Relaxation rate of a birth–death process with mate-limited reproduction

A count n = 0, 1, 2, … rises by one at rate b(n) = 4/(n + 6) + n²/(n + 4) (self-repressed production + mate-limited reproduction) and falls by one at rate d(n) = 2n (decay). Bound the generator's gap Δ, with no cut-off on n.

Bounds are rounded outwards (lower ones down, upper ones up), and the constant B in Hardy's inequality is rounded up. Percentages come from the printed bounds.

For any observable f, the differences f(n+1) − f(n) decay under a tridiagonal matrix whose row n is −d(n), a(n) = b(n) + d(n+1), −b(n+1). Constants drop out, so its lowest level is Δ. A positive trial vector with successive ratios v(n) gives Chen's Barta-type bound Δ ≥ inf κ(n), κ = a(n) − d(n)/v(n−1) − b(n+1)v(n).
With v = 1, κ = (n⁴ + 22n³ + 199n² + 882n + 1592)/[(n + 7)(n + 5)(n + 6)(n + 4)], and runs 1.90, 1.60, 1.44, 1.33, 1.26, 1.21, …. Its infimum is the limit n → ∞, so Δ ≥ 1.
With v = 5/4, κ = (3n⁵ + 101n⁴ + 1207n³ + 6919n² + 20730n + 28600)/[20(n + 7)(n + 5)(n + 6)(n + 4)], and runs 143/84, 1.71, 1.80, 1.93, 2.07, 2.22, …. Its least value is at n = 0, so Δ ≥ 143/84.

From π(n+1)/π(n) = b(n)/d(n+1), the equilibrium π runs 0.707, 0.236, 0.045, 0.0088, …, with median 0. Hardy's inequality gives Δ ≥ 1/(4B), where B is the largest product of a tail's probability and the resistance Σ1/(πb) between it and the median. From the unrounded π, the largest is 0.2926 × 2.121 for n ≥ 1. So Δ ≥ 1/(4 × 0.621) ≥ 0.402.

To force κ ≥ x, take p(n) = b(n+1)v(n) from the pivots p(n) = a(n) − x − b(n)d(n)/p(n−1):
n | b | d | a | p at x = 1.74, rounded down | at 1.75, up
0 | 2/3 | 0 | 8/3 | 0.926 | 0.917
1 | 27/35 | 2 | 167/35 | 1.36 | 1.34
2 | 7/6 | 4 | 43/6 | 1.99 | 1.94
3 | 109/63 | 6 | 613/63 | 2.77 | 2.63
4 | 2.4 | 8 | 12.4 | 3.72 | 3.35
5 | 311/99 | 10 | 1499/99 | 4.95 | 4.02
6 | 59/15 | 12 | 269/15 | – | 4.45
7 | 681/143 | 14 | 2969/143 | – | 4.03
8 | 118/21 | 16 | 496/21 | – | −0.439
As p(5) ≥ (5/4)b(6), continue with v = 5/4. Then κ(6 + j) − 1.74 ≥ (15j⁵ + 781j⁴ + 15551j³ + 147071j² + 655566j + 1099160)/[100(j + 11)(j + 10)(j + 12)(j + 13)] ≥ 0, so Δ ≥ 1.74. The pivot −0.439 shows that a finite block has a level at or below 1.75, so Δ ≤ 1.75.

The same two tests, with x optimized:
pivots kept | tail v | Δ ≥ | Δ ≤ | width over the best upper bound | seconds
2 | 6/5 | 1.727 | 2.10 | 21% | 0.2
4 | 9/8 | 1.7458 | 1.813 | 3.8% | 0.1
6 | 11/10 | 1.74705 | 1.761 | 0.80% | 0.2
9 | 11/10 | 1.74731 | 1.7488 | 0.085% | 0.1
11 | 11/10 | 1.74738 | 1.74769 | 0.018% | 0.1
13 | 11/10 | 1.74739 | 1.74747 | 0.0046% | 0.1
15 | 21/20 | 1.74740 | 1.74742 | 0.0011% | 0.1

So 1.74740 ≤ Δ ≤ 1.74742, a width of 0.0011% of the upper bound. Hardy reaches 23% of that bound, and v = 5/4 reaches 97%. The test function n has ⟨b⟩/Var n ≈ 0.729/0.414, about 1.01 times that bound (uncertified).